Bounds on Li₂H₂⁶⁺ (pair of crossed bonds 3R/2 apart, R = 1.25 bohr) carried over from other molecules

Two electrons move in the continuum around fixed nuclei: the bonds Li(1)–Li(2) and H(1)–H(2) have length R and are perpendicular to each other and to the line between their midpoints, which are 3R/2 apart, where R = 1.25. In atomic units Ĥ = h₁ + h₂ + 1/r₁₂, with h = −∇²/2 − 3/r_Li(1) − 3/r_Li(2) − 1/r_H(1) − 1/r_H(2). Energies omit the nuclear repulsion, 1/1.25 + 9/1.25 + 4·3/2.073 ≈ 13.789. The point group is C2v, with Li(1) at (0.63, 0, −0.47), Li(2) at (−0.63, 0, −0.47), H(1) at (0, 0.63, 1.41) and H(2) at (0, −0.63, 1.41). How well do certified results for other charges and sizes bound the energy E of its lowest singlet and triplet, with no new integral?

Bounds are rounded outwards (lower ones down, upper ones up), with L/κ and its weighted sum rounded down and the cost of missing charge up. Percentages come from the printed numbers.

Let another molecule have the certified lower bound L, and fit on some of these centres when enlarged κ times. Scaling gives κT − ΣZ/r + 1/r₁₂ ≥ L/κ with its charges Z, where T is the kinetic energy. Averaging over equivalent placings shares those charges out. From a library of solved molecules of comparable charge and size, a linear program picks some, with weights w that use no more repulsion than Ĥ has (Σw ≤ 1), and leave a share t = 1 − Σwκ ≥ 0 of T. If charges totalling z are missing once w is rounded down, they and tT are bounded like a hydrogenic atom, which costs z²/t for singlets and 5z²/(8t) for triplets. Then E is at least Σ wL/κ less that cost. Each row names a molecule, its charges and the centres that it is put on, and κ is the first two centres' distance here over that in the molecule (rounded up if irrational). The linear program is run with molecules of up to two, three and then four centres, and a run is left out if it closes under a tenth of the remaining gap to the direct upper bound below.

singlets of diatomics | L | κ | Z at Li(1) | Z at H(1) | L/κ | w
Li₂⁴⁺ (3, 3) on Li(1), H(1) | −10.670 | 2.07289/3 ≈ 0.69097 | 1.5 | 1.5 | −15.443 | 0.381
B₂⁸⁺ (5, 5) on Li(1), Li(2) | −34.558 | 1.25/1 = 1.25 | 5 | 0 | −27.647 | 0.4
C₂¹⁰⁺ (6, 6) on Li(1), H(1) | −44.857 | 2.07289/1.25 ≈ 1.65832 | 3 | 3 | −27.050 | 0.142
weighted sum |  | 0.99874101 | 2.9975 | 0.9975 | −20.7837 | 0.923

With z = 2·0.0025 + 2·0.0025 and t = 0.00125899, E ≥ −20.7837 − 0.0795 = −20.8632.

singlets of up to four centres | L | κ | Z at Li(1) | Z at H(1) | L/κ | w
He₂H₂⁴⁺ (2, 2, 1, 1) on Li(1), Li(2), H(1), H(2) | −8.010 | 1.25/1.5 = 5/6 | 2 | 1 | −9.612 | 0.25
He₄⁶⁺ (2, 2, 2, 2) on Li(1), Li(2), H(1), H(2) | −11.660 | 1.25/1.25 = 1 | 2 | 2 | −11.660 | 0.375
Be₂⁶⁺ (4, 4) on Li(1), Li(2) | −20.757 | 1.25/1.5 = 5/6 | 4 | 0 | −24.909 | 0.125
B₂⁸⁺ (5, 5) on Li(1), Li(2) | −34.558 | 1.25/1 = 1.25 | 5 | 0 | −27.647 | 0.25
weighted sum |  | 1 | 3 | 1 | −16.8009 | 1

No charge is missing, so E ≥ −16.8009. From above, the library's best singlet trial function for this shape, that of He₂H₂⁴⁺ (2, 2, 1, 1) on Li(1), Li(2), H(1), H(2), with κ = 5/6, has T ≤ 3.428, 1/r₁₂ ≤ 0.846 and Σ1/r ≥ 2.640 at Li(1)/Li(2) and 0.860 at H(1)/H(2), so E ≤ 3.428/(5/6)² + (0.846 − 6·2.640 − 2·0.860)/(5/6) ≤ −15.120.

triplets of diatomics | L | κ | Z at Li(1) | Z at H(1) | L/κ | w
LiHe³⁺ (3, 2) on Li(1), H(1) | −7.841 | 2.07289/3 ≈ 0.69097 | 1.5 | 1 | −11.348 | 0.16
BeLi⁵⁺ (4, 3) on Li(1), H(1) | −14.909 | 2.07289/2.5 ≈ 0.82916 | 2 | 1.5 | −17.981 | 0.439
B₂⁸⁺ (5, 5) on Li(1), Li(2) | −34.001 | 1.25/1 = 1.25 | 5 | 0 | −27.201 | 0.34
C₂¹⁰⁺ (6, 6) on Li(1), H(1) | −44.837 | 2.07289/1.25 ≈ 1.65832 | 3 | 3 | −27.038 | 0.06
weighted sum |  | 0.99905564 | 2.998 | 0.9985 | −20.5800 | 0.999

With z = 2·0.002 + 2·0.0015 and t = 0.00094436, E ≥ −20.5800 − 0.0325 = −20.6125.

triplets of up to four centres | L | κ | Z at Li(1) | Z at H(1) | L/κ | w
He₂H₂⁴⁺ (2, 2, 1, 1) on Li(1), Li(2), H(1), H(2) | −7.444 | 1.25/1.5 = 5/6 | 2 | 1 | −8.933 | 1/3
He₄⁶⁺ (2, 2, 2, 2) on Li(1), Li(2), H(1), H(2) | −11.395 | 1.25/1.25 = 1 | 2 | 2 | −11.395 | 1/3
B₂⁸⁺ (5, 5) on Li(1), Li(2) | −32.235 | 1.25/1.25 = 1 | 5 | 0 | −32.235 | 1/9
B₂⁸⁺ (5, 5) on Li(1), Li(2) | −34.001 | 1.25/1 = 1.25 | 5 | 0 | −27.201 | 2/9
weighted sum |  | 1 | 3 | 1 | −16.4024 | 1

No charge is missing, so E ≥ −16.4024. From above, the library's best triplet trial function for this shape, that of He₂H₂⁴⁺ (2, 2, 1, 1) on Li(1), Li(2), H(1), H(2), with κ = 5/6, has T ≤ 4.571, 1/r₁₂ ≤ 0.620 and Σ1/r ≥ 2.745 at Li(1)/Li(2) and 0.826 at H(1)/H(2), so E ≤ 4.571/(5/6)² + (0.620 − 6·2.745 − 2·0.826)/(5/6) ≤ −14.420.

Solving this system directly shows the losses. In brackets is each bound's distance from the direct upper bound, relative to the ionization energy (the ion's ground energy, from a separate trial function, less this level's upper bound: −8.365 + 15.481 = 7.116 for ¹A₁, −8.365 + 14.802 = 6.437 for ³B₁):

spin | direct enclosure | direct, without electron repulsion | carried lower bounds | carried upper bound
singlet | [−15.481606, −15.481498] | −16.734 (18%) | −20.8632 (76%), −16.8009 (19%) | −15.120 (5.1%)
triplet | [−14.8025077, −14.8024789] | −15.619 (13%) | −20.6125 (90%), −16.4024 (25%) | −14.420 (5.9%)